Adsorbed layer on the square lattice, with a hard core, V₂, V₃ and V₄

The infinite square lattice consists of the integer points (x, y), with metric R² = x² + y². Each site has an occupation n = 0 or 1, and H = Σ V nᵢnⱼ, counting each pair once, with couplings labelled by symmetry class. No two particles may form a pair of class 1. The particles model adatoms on the hollow sites of an fcc(100) face, ignoring any lower symmetry of the substrate.

class | R² | example | pairs per site
1 | 1 | (0,0) to (1,0) | 2
2 | 2 | (0,0) to (1,1) | 2
3 | 4 | (0,0) to (2,0) | 2
4 | 5 | (0,0) to (2,1) | 4

Bound the least energy per site E₀ at each coverage θ from 0 to close packing, for (V₂, V₃, V₄) = (4, 1, −1), (5, 3, −1), (3, 2, 1), (10, 1, 1), (4, 2, 1), (3, 2, 2), (20, 8, 1), (8, −2, −3) and (20, 12, 7).

With spatial averages θ = ⟨n⟩ and P = ⟨nᵢnⱼ⟩, the energy per site is E = 2V₂P₂ + 2V₃P₃ + 4V₄P₄. An inequality that holds in every state of a small cluster can be averaged over all the cluster's symmetry images. That makes it a linear constraint on these moments in any configuration, periodic or not. Below, a, b, c, … are the values on a cluster's sites, in order, and brackets give the classes of their pairs. Coexisting domains of two structures attain the chord between their points (θ, E). Kanamori's method proves a chord to be E₀ by writing E minus the chord as a sum of nonnegative terms.

For (4, 1, −1), E = 8P₂ + 2P₃ − 4P₄. A search of periodic cells suggests these structures, with moments (θ, P₂, P₃, P₄):
I: the empty lattice; (0, 0, 0, 0); E = 0
II: particles only where 2x − y ≡ 0 mod 5 (5-site √5×√5 cell); (1/5, 0, 0, 1/10); E = −2/5
III: particles only where 2x + y ≡ 0 mod 4 (4-site cell); (1/4, 0, 1/8, 1/8); E = −1/4
IV: particles only where x − y ≡ 0 mod 3 (3-site cell); (1/3, 1/6, 0, 1/6); E = 2/3
V: particles only where x + y ≡ 0 mod 2 (2-site √2×√2 cell); (1/2, 1/2, 1/2, 0); E = 5

On the 4-site cluster a (−1,−1), b (0,0), c (1,0), d (0,1) [bc, bd excluded; ab, cd in class 2; ac, ad in 4], the integer N = b+c+d−a has ⟨N⟩ = 2θ and ⟨N²⟩ = 4θ − 4P₄, so N(N−1) ≥ 0 gives L₁ = θ − 2P₄ ≥ 0.
Chord I–II is exact, as E + 2θ = 2L₁ + 8P₂ + 2P₃ ≥ 0.
On the centred square a (0,−1), b (−1,0), c (0,0), d (1,0), e (0,1) [ac, bc, cd, ce excluded; ab, ad, be, de in 2; ae, bd in 3], N = a+b+c+d+e has ⟨N⟩ = 5θ and ⟨N²⟩ = 5θ + 8P₂ + 4P₃, so (N−1)(N−2) ≥ 0 gives L₂ = 1 − 5θ + 4P₂ + 2P₃ ≥ 0.
Chord II–III is exact, as E − (3θ − 1) = 2L₁ + L₂ + 4P₂ ≥ 0.
On the square a (0,0), b (1,0), c (0,1), d (1,1) [ab, ac, bd, cd excluded; ad, bc in 2], N = a+b+c+d has ⟨N⟩ = 4θ and ⟨N²⟩ = 4θ + 4P₂, so (N−1)(N−2) ≥ 0 gives L₃ = 1 − 4θ + 2P₂ ≥ 0.
Chord III–IV is exact, as E − (11θ − 3) = 2L₁ + L₂ + 2L₃ ≥ 0.
On (0,0), (2,0), (1,1) [ac, bc in 2; ab in 3], (a+b−c)(a+b−c−1) ≥ 0 gives L₄ = θ − 2P₂ + P₃ ≥ 0.
On (0,0), (1,0), (2,1) [ab excluded; bc in 2; ac in 4], (a+b−c)(a+b−c−1) ≥ 0 gives L₅ = θ − P₂ − P₄ ≥ 0.
Chord IV–V is exact, as E − (26θ − 8) = 8L₃ + 2L₄ + 4L₅ ≥ 0.
Also 1/2 − θ = (1/2)L₃ + L₅ + P₄, so V is close-packed.

So at chemical potential μ the ground state has θ = 1/5 for −2 < μ < 3, θ = 1/4 for 3 < μ < 11 and θ = 1/3 for 11 < μ < 26. A linear program at fixed θ also bounds E₀, starting from the range that the one-site moment leaves each term alone (Fréchet's inequalities). The table gives its bound at the θ of II, III, IV and V as larger clusters are admitted, and the worst gap there, relative to |E| = 5 of V.

θ | 1/5 | 1/4 | 1/3 | 1/2 | gap
each term alone (Fréchet) | −4/5 | −1 | −4/3 | −2 | 140%
plus L on ≤ 3 sites | −4/5 | −1 | −4/3 | −2 | 140%
plus L on ≤ 4 sites | −2/5 | −1/2 | 2/3 | 5 | 5.0%
plus L on ≤ 5 sites | −2/5 | −1/4 | 2/3 | 5 | 0

For (5, 3, −1), E = 10P₂ + 6P₃ − 4P₄. The candidates are:
I: θ = 0, E = 0
II: θ = 1/5, E = −2/5
IV: θ = 1/3, E = 1
V: θ = 1/2, E = 8

Chord I–II is exact, as E + 2θ = 2L₁ + 10P₂ + 6P₃ ≥ 0.
Chord II–IV is exact, as E − ((21/2)θ − 5/2) = 2L₁ + (5/2)L₂ + P₃ ≥ 0.
Chord IV–V is exact, as E − (42θ − 13) = 13L₃ + 6L₄ + 4L₅ ≥ 0.
So θ = 1/5 for −2 < μ < 21/2 and θ = 1/3 for 21/2 < μ < 42. At θ = 1/2 the linear program's bound, with Fréchet's inequalities always kept, drops from 8 to 3 without L₃, 5 without L₄ and 7 without L₅. No other single L matters there.

For (3, 2, 1), E = 6P₂ + 4P₃ + 4P₄. The candidates are:
I: θ = 0, E = 0
VI: particles only at (0,0), with periods (2,2), (2,−2) (8-site 2√2×2√2 cell); (1/8, 0, 0, 0); E = 0
VII: particles only where 2x − y ≡ 0 mod 6 (6-site cell); (1/6, 0, 0, 1/24); E = 1/6
VIII: particles only where x − y ≡ 0 mod 4 (4-site cell); (1/4, 1/8, 0, 0); E = 3/4
IV: θ = 1/3, E = 5/3
V: θ = 1/2, E = 5

Chord I–VI is exact, as E = 6P₂ + 4P₃ + 4P₄ ≥ 0.
On a (−1,0), b (0,0), c (1,0), d (2,0), e (−1,1), f (0,1), g (1,1), k (2,1), l (0,2), m (1,2), add these lines, whose means follow the arrows:
  −(b + c + e + f + g + k + l + m) → −8θ
  af + be + bg + cf + ck + dg + el + fm + gl + km → 10P₂
  bl + cm + eg + fk → 4P₃
  al + bk + bm + ce + cl + dm + em + kl → 8P₄
  ek − ad → 0, in a further class 6, with R² = 9
Over 103 allowed states the least sum is −1, so L₆ = 1 − 8θ + 10P₂ + 4P₃ + 8P₄ ≥ 0.
Chord VI–VII is exact, as E − (4θ − 1/2) = (1/2)L₆ + P₂ + 2P₃ ≥ 0.
On a (0,0), b (1,0), c (2,0), d (0,1), e (1,1), f (2,1), g (1,2) [ab, ad, bc, be, cf, de, ef, eg excluded; ae, bd, bf, ce, dg, fg in 2; ac, bg, df in 3; af, ag, cd, cg in 4], N = a+b+c+d+e+f+g has ⟨N⟩ = 7θ and ⟨N²⟩ = 7θ + 12P₂ + 6P₃ + 8P₄, so (N−1)(N−2) ≥ 0 gives L₇ = 1 − 7θ + 6P₂ + 3P₃ + 4P₄ ≥ 0.
Chord VII–VIII is exact, as E − (7θ − 1) = L₇ + P₃ ≥ 0.
On a (−1,0), b (0,0), c (1,0), d (0,2) [ab, bc excluded; ac, bd in 3; ad, cd in 4], N = a+b+c+d has ⟨N⟩ = 4θ and ⟨N²⟩ = 4θ + 4P₃ + 4P₄, so (N−1)(N−2) ≥ 0 gives L₈ = 1 − 4θ + 2P₃ + 2P₄ ≥ 0.
On a (0,0), b (1,0), c (2,0), d (0,1), e (1,1), f (2,1) [ab, ad, bc, be, cf, de, ef excluded; ae, bd, bf, ce in 2; ac, df in 3; af, cd in 4], N = a+b+c+d+e+f has ⟨N⟩ = 6θ and ⟨N²⟩ = 6θ + 8P₂ + 4P₃ + 4P₄, so (N−1)(N−2) ≥ 0 gives L₉ = 1 − 6θ + 4P₂ + 2P₃ + 2P₄ ≥ 0.
Chord VIII–IV is exact, as E − (11θ − 2) = (1/2)L₈ + (3/2)L₉ ≥ 0.
Chord IV–V is exact, as E − (20θ − 5) = 3L₃ + 2L₈ ≥ 0.
So θ = 1/8 for 0 < μ < 4, θ = 1/6 for 4 < μ < 7, θ = 1/4 for 7 < μ < 11 and θ = 1/3 for 11 < μ < 20. At θ = 1/2 the linear program's bound drops from 5 to 7/2 without L₃. No other single L matters there.

For (10, 1, 1), E = 20P₂ + 2P₃ + 4P₄. The candidates are:
I: θ = 0, E = 0
VI: θ = 1/8, E = 0
IX: particles only at (0,0), with periods (2,0), (0,2) (4-site 2×2 cell); (1/4, 0, 1/4, 0); E = 1/2
X: particles only at (0,0), (1,1), (1,3), with periods (2,2), (2,−2) (8-site 2√2×2√2 cell); (3/8, 1/4, 1/4, 0); E = 11/2
V: θ = 1/2, E = 11

Chord I–VI is exact, as E = 20P₂ + 2P₃ + 4P₄ ≥ 0.
Chord VI–IX is exact, as E − (4θ − 1/2) = (1/2)L₆ + 15P₂ ≥ 0.
On a (0,−1), b (−1,0), c (0,0), d (1,0), e (0,1), f (1,1), add:
  −2(a + b + d + e) − 3(c + f) → −14θ
  3cf + ab + ad + be + de → 7P₂
  ae + bd → 2P₃
  2(af + bf) → 4P₄
Over 22 allowed states the least sum is −3, so L₁₀ = 3 − 14θ + 7P₂ + 2P₃ + 4P₄ ≥ 0.
Chord IX–X is exact, as E − (40θ − 19/2) = (13/2)L₃ + L₁₀ ≥ 0.
Chord X–V is exact, as E − (44θ − 11) = 10L₃ + L₈ + 2P₄ ≥ 0.
So θ = 1/8 for 0 < μ < 4, θ = 1/4 for 4 < μ < 40 and θ = 3/8 for 40 < μ < 44. At θ = 1/2 the linear program's bound drops from 11 to 25/3 without L₃. No other single L matters there.

For (4, 2, 1), E = 8P₂ + 4P₃ + 4P₄. The candidates are:
I: θ = 0, E = 0
VI: θ = 1/8, E = 0
VII: θ = 1/6, E = 1/6
II: θ = 1/5, E = 2/5
IV: θ = 1/3, E = 2
V: θ = 1/2, E = 6

Chord I–VI is exact, as E = 8P₂ + 4P₃ + 4P₄ ≥ 0.
Chord VI–VII is exact, as E − (4θ − 1/2) = (1/2)L₆ + 3P₂ + 2P₃ ≥ 0.
Chord VII–II is exact, as E − (7θ − 1) = L₇ + 2P₂ + P₃ ≥ 0.
Chord II–IV is exact, as E − (12θ − 2) = 2L₉ ≥ 0.
Chord IV–V is exact, as E − (24θ − 6) = 4L₃ + 2L₈ ≥ 0.
So θ = 1/8 for 0 < μ < 4, θ = 1/6 for 4 < μ < 7, θ = 1/5 for 7 < μ < 12 and θ = 1/3 for 12 < μ < 24. At θ = 1/2 the linear program's bound drops from 6 to 26/5 without L₃. No other single L matters there.

For (3, 2, 2), E = 6P₂ + 4P₃ + 8P₄. The candidates are:
I: θ = 0, E = 0
VI: θ = 1/8, E = 0
VIII: θ = 1/4, E = 3/4
X: θ = 3/8, E = 5/2
V: θ = 1/2, E = 5

Chord I–VI is exact, as E = 6P₂ + 4P₃ + 8P₄ ≥ 0.
On the sites of L₆, add:
  −(b + c + e + f + g + k + l + m) → −8θ
  be + bg + cf + ck + el + fm + gl + km → 8P₂
  bl + cm + eg + fk → 4P₃
  ag + al + bk + bm + ce + cl + df + dm + em + kl → 10P₄
  ek − ad → 0, in class 6
Over 103 allowed states the least sum is −1, so L₁₁ = 1 − 8θ + 8P₂ + 4P₃ + 10P₄ ≥ 0.
Chord VI–VIII is exact, as E − (6θ − 3/4) = (3/4)L₁₁ + P₃ + (1/2)P₄ ≥ 0.
On a (0,−1), b (1,−1), c (−2,0), d (−1,0), e (0,0), f (1,0), g (2,0), k (3,0), l (0,1), m (1,1), add:
  −4(a + b + d + e + f + g + l + m) → −32θ
  2(ad + af + be + bg + dl + em + fl + gm) → 16P₂
  2(al + bm + df + eg) → 8P₃
  2(ag + am + bd + bl + dm + gl) + ac + bk + cl + km → 16P₄
  2dg − (cf + ek) → 0, in class 6
Over 129 allowed states the least sum is −6, so L₁₂ = 3 − 16θ + 8P₂ + 4P₃ + 8P₄ ≥ 0.
Chord VIII–X is exact, as E − (14θ − 11/4) = (1/2)L₈ + (3/4)L₁₂ + P₄ ≥ 0.
Chord X–V is exact, as E − (20θ − 5) = 3L₃ + 2L₈ + 4P₄ ≥ 0.
So θ = 1/8 for 0 < μ < 6, θ = 1/4 for 6 < μ < 14 and θ = 3/8 for 14 < μ < 20. At θ = 1/2 the linear program's bound drops from 5 to 32/7 without L₃. No other single L matters there.

For (20, 8, 1), E = 40P₂ + 16P₃ + 4P₄. The candidates are:
I: θ = 0, E = 0
VI: θ = 1/8, E = 0
VII: θ = 1/6, E = 1/6
II: θ = 1/5, E = 2/5
III: θ = 1/4, E = 5/2
IV: θ = 1/3, E = 22/3
V: θ = 1/2, E = 28

Chord I–VI is exact, as E = 40P₂ + 16P₃ + 4P₄ ≥ 0.
Chord VI–VII is exact, as E − (4θ − 1/2) = (1/2)L₆ + 35P₂ + 14P₃ ≥ 0.
Chord VII–II is exact, as E − (7θ − 1) = L₇ + 34P₂ + 13P₃ ≥ 0.
Chord II–III is exact, as E − (42θ − 8) = 6L₂ + 2L₉ + 8P₂ ≥ 0.
Chord III–IV is exact, as E − (58θ − 12) = 6L₂ + 4L₃ + 2L₉ ≥ 0.
Chord IV–V is exact, as E − (124θ − 34) = 32L₃ + 12L₄ + 2L₈ ≥ 0.
So θ = 1/8 for 0 < μ < 4, θ = 1/6 for 4 < μ < 7, θ = 1/5 for 7 < μ < 42, θ = 1/4 for 42 < μ < 58 and θ = 1/3 for 58 < μ < 124. At θ = 1/2 the linear program's bound drops from 28 to 22 without L₃. No other single L matters there.

For (8, −2, −3), E = 16P₂ − 4P₃ − 12P₄. The candidates are:
I: θ = 0, E = 0
III: θ = 1/4, E = −2
V: θ = 1/2, E = 6

On a (0,−1), b (0,0), c (1,0), d (2,0), e (0,1), f (1,1) [ab, bc, be, cd, cf, ef excluded; ac in 2; bd in 3; ad, af, de in 4], L₁₃ = ⟨ad(1−e)(1−f) + a(1−c)(1−d)(1−f) + d(1−a)(1−b)(1−e)⟩ = 2θ − P₂ − P₃ − 3P₄ ≥ 0.
Chord I–III is exact, as E + 8θ = 4L₁₃ + 20P₂ ≥ 0.
Chord III–V is exact, as E − (32θ − 10) = 10L₃ + 4L₁₃ ≥ 0.
So θ = 1/4 for −8 < μ < 32. At θ = 1/2 the linear program's bound drops from 6 to 72/17 without L₃. No other single L matters there.

For (20, 12, 7), E = 40P₂ + 24P₃ + 28P₄. The candidates are:
I: θ = 0, E = 0
VI: θ = 1/8, E = 0
VII: θ = 1/6, E = 7/6
VIII: θ = 1/4, E = 5
IV: θ = 1/3, E = 34/3
X: θ = 3/8, E = 16
V: θ = 1/2, E = 32

Chord I–VI is exact, as E = 40P₂ + 24P₃ + 28P₄ ≥ 0.
Chord VI–VII is exact, as E − (28θ − 7/2) = (7/2)L₆ + 5P₂ + 10P₃ ≥ 0.
On a (0,−1), b (−1,0), c (0,0), d (1,0), e (2,0), f (−1,1), g (0,1), k (1,1), l (2,1), m (0,2), o (1,2), add:
  −(a + b + e + f + l + m + o) − 2(c + d + g + k) → −15θ
  2(ck + dg) + ab + ad + bg + cf + dl + ek + fm + go + km + lo → 14P₂
  ag + bd + ce + cm + do + fk + gl → 7P₃
  ae + af + ak + bk + bm + cl + co + df + dm + eg + eo + lm → 12P₄
Over 180 allowed states the least sum is −2, so L₁₄ = 2 − 15θ + 14P₂ + 7P₃ + 12P₄ ≥ 0.
Chord VII–VIII is exact, as E − (46θ − 13/2) = (11/2)L₇ + (1/2)L₁₄ + 4P₃ ≥ 0.
On a (0,0), b (1,0), c (2,0), d (0,1), e (1,1), f (2,1), g (0,2), k (1,2), l (2,2), add:
  −6(a + c + g + l) − 8(b + d + f + k) − 12e → −68θ
  6(ae + ce + eg + el) + 4(bd + bf + dk + fk) → 40P₂
  4(bk + df) + 3(ac + ag + cl + gl) → 20P₃
  3(af + ak + bg + bl + cd + ck + dl + fg) → 24P₄
Over 63 allowed states the least sum is −12, so L₁₅ = 3 − 17θ + 10P₂ + 5P₃ + 6P₄ ≥ 0.
Chord VIII–IV is exact, as E − (76θ − 14) = 2L₈ + 4L₁₅ ≥ 0.
On the sites of L₇, N = a+b+c+d+e+f+g has ⟨N⟩ = 7θ and ⟨N²⟩ = 7θ + 12P₂ + 6P₃ + 8P₄, so (N−2)(N−3) ≥ 0 gives L₁₆ = 3 − 14θ + 6P₂ + 3P₃ + 4P₄ ≥ 0.
Chord IV–X is exact, as E − (112θ − 26) = 8L₃ + 6L₈ + 4L₁₆ ≥ 0.
Chord X–V is exact, as E − (128θ − 32) = 20L₃ + 12L₈ + 4P₄ ≥ 0.
So θ = 1/8 for 0 < μ < 28, θ = 1/6 for 28 < μ < 46, θ = 1/4 for 46 < μ < 76, θ = 1/3 for 76 < μ < 112 and θ = 3/8 for 112 < μ < 128. At θ = 1/2 the linear program's bound drops from 32 to 173/6 without L₃. No other single L matters there.

The searches whose results were kept took 0.4 s.